The Hartree–Fock weight in 1H-tetrazole, from energy moments

1H-Tetrazole, CH₂N₄, is the planar ring NH–N–N–N–CH, numbered 1 to 5 in that order. The ring atoms lie on a circle in the yz plane, with z pointing from its centre to N1 and numbers increasing from +z towards +y, and outside bonds are radial. It has N1–N2 = 1.33, N2–N3 = 1.29, N3–N4 = 1.36, N4–C5 = 1.31, C5–N1 = 1.36, N–H = 1.01 and C–H = 1.09 Å. Ĥ is the Coulomb Hamiltonian of 6 π electrons (30 more are frozen) in 5 orbitals: π₁² π₂² π₃² of Hartree–Fock (RHF) in cc-pVDZ, and the 2 virtual π combinations closest to the STO-3G space. Its rounded integrals define a finite-basis problem, not the continuum one. Energies are in mEh, with totals counted from E(RHF) = −256.773 Eh. The Fock levels are π₁ −675 (35% on N1), π₂ −454 (43% on N1), π₃ −413 (34% each on C5 and N2), π₄ 208 (39% on N2) and π₅ 269 (40% on N4). Percentages are uncertified weights of orbitals on atoms and, below, of vectors in excitations i → a of the RHF determinant (only the largest are listed).

ψ is the lowest of 50 ¹A′ states (in Cs), with energy E₀. Bound w = |⟨Φ|ψ⟩|², for the RHF determinant Φ, from its Lanczos coefficients a_k (diagonal) and b_k, which encode its energy moments, and a sharp floor under the second level. Bounds are rounded outwards. Widths are taken from the printed bounds; other table entries, intermediate steps and diagnostics use unrounded values.

As exceptions, (V/D)², the share of the variance and the share of the slack come from the printed numbers.

The second ¹A′ level (35% π₂ → π₄), rounded down, is β = 256. A verified Cholesky factorization of Ĥ − β plus a rank-one term proves that only ψ lies below it (this step needs the whole matrix, and is not timed below). So w is Φ's whole weight below 256. These are the heaviest excitations in ψ, each with the norm V and mean energy D of its part of ĤΦ, and the first-order weight (V/D)² (all uncertified):
excitation | coupling V | energy D | (V/D)² | weight in ψ
π₃² → π₄² | 89 | 742 | 0.014 | 0.014
π₂ π₃ → π₄ π₅ | 85 | 885 | 0.0092 | 0.0092
π₃² → π₅² | 89 | 857 | 0.011 | 0.0080
π₁ π₃ → π₄ π₅ | 72 | 1070 | 0.0045 | 0.0076
π₂² → π₄² | 77 | 866 | 0.0079 | 0.0049

Their V² make up 64% of the variance, b₁² = 231.73². With a₁ = 0, Cantelli's inequality gives w ≥ 256²/(256² + 231.73²) ≈ 0.549. Next, a₂ = 892.50, so the Ritz values are 446.25 ∓ √(446.25² + 231.73²) = −56.58 and 949.08. As E₀ is below the first, averaging (Ĥ − 949.08)² in Φ gives w ≤ (231.73² + 949.08²)/1005.66² ≈ 0.944 (Gauss). For the other side, the pivots of the Lanczos matrix minus β start from d₁ = −256, with d₂ = 892.50 − 256 + 231.73²/256 = 846.3. Closing the chain with a* = β + b₂²/d₂ = 256 + 334.37²/846.3 = 388.1 makes β an eigenvalue, with the levels −74.1, 256 and 1098.7 (Gauss–Radau) and the lowest eigenvector (1, −0.3198, 0.2313). No spectrum with these moments has less weight below β (Chebyshev–Markov–Stieltjes), so w ≥ 1/(1 + 0.3198² + 0.2313²) ≈ 0.865.

Repeating this for 6 steps (0.4 ms to find a_k and b_k), the lowest levels also enclose E₀ (Lehmann, Ritz). The last column uses the uncertified w = 0.93016:
k | a_k | b_k | d_k | a* | E₀ ≥ | E₀ ≤ | w ≥ | w ≤ | width/(1 − w)
1 | 0 | 232 | −256 | 46 | −209.8 | 0 | 0.549 | 1 | 6.5
2 | 893 | 334 | 846 | 388 | −74.1 | −56.5 | 0.865 | 0.944 | 1.1
3 | 1584 | 531 | 1196 | 492 | −62.7 | −60.6 | 0.921 | 0.934 | 0.19
4 | 1395 | 559 | 904 | 602 | −61.60 | −61.24 | 0.9284 | 0.9311 | 0.039
5 | 1471 | 510 | 869 | 555 | −61.415 | −61.360 | 0.92991 | 0.93042 | 0.0073
6 | 1148 | 535 | 592 | 739 | −61.395 | −61.382 | 0.93010 | 0.93025 | 0.0021

At k = 3, 70% of the slack is in the lower bound, whose spectrum puts 0.020 at 256. The true second level has 0.00024, and the heaviest excited levels have 0.0087 at 608 (26% π₂ π₃ → π₄²), 0.011 at 685 (23% π₂² → π₄ π₅) and 0.012 at 874 (30% π₂ π₃ → π₄ π₅), uncertified. Lowering β to 97 or 2 would leave w ≥ 0.897 or 0.772. Knowing E₀ = −61.39 would give Eckart's w ≥ 256/317.39 ≈ 0.806, and Gordon's w ≤ 1/(1 + (61.39/231.73)²) ≈ 0.935, and then [0.920, 0.931] at k = 2, [0.9289, 0.9304] at k = 3 and [0.92996, 0.93022] at k = 4.